Density-matrix conditions for a six-site cluster with nine bonds in the attractive Hubbard model

The six sites have one orbital each, and the nine bonds are 1–2–3–4–5, 1–3, 1–5, 1–6, 2–6 and 3–6. The Hamiltonian is H = −t Σ hᵢⱼ + U Σ nᵢ↑nᵢ↓, where hᵢⱼ = Σσ (c†ᵢσ cⱼσ + h.c.) hops along a bond. Here t = 1 and U = −6, so energies are in units of t.

We bound E₀, the lowest energy of this finite lattice model with five electrons and any spin, by minimizing ⟨H⟩ under conditions that every two-electron density matrix obeys. The dual solutions are verified in interval arithmetic.

Bounds are rounded outwards (lower ones down, upper ones up). Gaps, gains and their percentages come from the printed numbers.

The one-electron levels are −3.236, −1, 0, 1, 1.236 and 2, so five free electrons leave an open shell, with one in the orbital at 0. The best determinant found gives E₀ ≤ −16.016 and a Lanczos vector of spin 1/2 over 300 determinants gives E₀ ≤ −16.903, a correlation energy of 0.887.

Averaged over spin rotations and the four permutations of the sites that preserve H, the one- and two-electron density matrices have 135 distinct entries, which fix ⟨H⟩ and are tied by ⟨Σnᵢ⟩ = 5 and ⟨c†c(Σnᵢ − 5)⟩ = 0. Condition D asks for ⟨A†A⟩ ≥ 0 for every combination A of products cc, which gives blocks of 21 singlet and 15 triplet pairs. Alone, it lets all 10 electron pairs take the ground state of two electrons with the one-body terms divided by 4. That energy is at least −6.1602 for a singlet and −1.0591 for a triplet, so E₀ ≥ 10×(−6.1602) = −61.6020. This puts 2.07 electrons in one orbital.

Q does the same for c†c†, and G for c†c less a constant, with 36 charge and 36 spin operators. T1 and T2 ask for ⟨A†A + AA†⟩ ≥ 0 with A made of ccc or of c†cc, in which three-electron terms cancel; T2 has 216 spin-½ and 90 spin-3/2 operators. Symmetry splits the blocks further.

conditions | largest block | seconds | E₀ ≥ | gap/correlation energy
DQ | 10 | 0.1 | −61.011 | 4973%
DG | 14 | 0.2 | −18.820 | 216%
DQG | 14 | 0.3 | −18.739 | 207%
DQG + T1 | 23 | 0.4 | −18.559 | 187%
DQG + T2 terms within a bond | 24 | 0.3 | −18.737 | 207%
DQG + T2 terms on any two sites | 36 | 0.4 | −18.574 | 188%
DQG + T1 + T2 | 72 | 1.4 | −18.446 | 174%
DQG at Sᶻ = ½, without the spin average | 27 | 0.6 | −17.273 | 42%

The optima found violate the missing conditions by these lowest eigenvalues, for A with a unit vector of coefficients over distinct products of spin orbitals.

optimum | Q (singlet, triplet) | G (charge, spin) | T1 (spin ½, 3/2) | T2 (spin ½, 3/2)
D | −0.66, −0.64 | −2.3, −3.1 | −1.1, −1.1 | −3.1, −3.1
DQ | imposed | −1.4, −1.6 | −0.45, −0.43 | −1.6, −1.6
DG | −0.087, −0.024 | imposed | −0.11, −0.081 | −0.15, −0.10
DQG | imposed | imposed | −0.078, −0.070 | −0.078, −0.059
DQG + T1 | imposed | imposed | imposed | −0.032, −0.027

A most violated T2 operator at the DQG optimum has 0.3%, 51.2% and 48.5% of its weight on one, two and three sites. Of the 0.293 that T1 and T2 gain together, T1 alone brings 61% and T2 within bonds 1%. Taking one block out of DQG lowers its unrounded bound by 42.059 for G's spin block, 0.075 for Q's singlets, 0.034 for G's charge block, 0.019 for D's singlets and 0.012 for D's triplets, and by under 0.001 for Q's triplets. Some of the uncertified optimal moments compare with the symmetry-averaged trial state's as follows.

moment | DQ | DQG | all five | trial state
⟨n₁⟩ | 0.829 | 0.723 | 0.756 | 0.819
⟨n₂⟩ | 0.841 | 0.604 | 0.678 | 0.512
⟨n₄⟩ | 0.830 | 1.173 | 1.065 | 1.169
⟨n₁↑n₁↓⟩ | 1.641 | 0.285 | 0.298 | 0.250
⟨n₂↑n₂↓⟩ | 1.668 | 0.230 | 0.268 | 0.141
⟨n₄↑n₄↓⟩ | 1.653 | 0.541 | 0.487 | 0.452
⟨h₁₂⟩ | 0.176 | 0.691 | 0.652 | 0.768
⟨h₁₃⟩ | 0.167 | 0.556 | 0.573 | 0.499
⟨h₁₅⟩ | 0.153 | 0.635 | 0.583 | 0.688
⟨h₂₆⟩ | 0.167 | 0.767 | 0.736 | 0.834
⟨h₄₅⟩ | 0.115 | 0.709 | 0.734 | 1.008
⟨S₁·S₂⟩ | −0.007 | −0.031 | −0.032 | −0.030
⟨S₁·S₃⟩ | −0.006 | −0.023 | −0.027 | −0.008
⟨S₁·S₅⟩ | −0.006 | −0.024 | −0.025 | −0.019
⟨S₂·S₆⟩ | −0.006 | −0.037 | −0.038 | −0.039
natural occupation 2 | 0.904 | 1.535 | 1.435 | 1.689
natural occupation 3 | 0.866 | 1.030 | 0.901 | 1.039
natural occupation 4 | 0.757 | 0.234 | 0.325 | 0.195

As U varies, the first three rungs give these lower bounds.

U | best determinant | trial spin | E₀ ≤ | DQ | DG | DQG | last gap/correlation energy
−4 | −12.962 | 1/2 | −13.688 | −41.177 | −14.763 | −14.659 | 134%
1 | −7.424 | 1/2 | −7.484 | −7.642 | −7.525 | −7.515 | 52%
2 | −6.401 | 1/2 | −6.650 | −7.120 | −6.786 | −6.764 | 46%
4 | −4.574 | 1/2 | −5.430 | −6.555 | −5.833 | −5.801 | 43%
8 | −3.162 | 1/2 | −4.182 | −6.113 | −5.064 | −5.021 | 82%
16 | −2.586 | 1/2 | −3.309 | −5.842 | −4.640 | −4.572 | 175%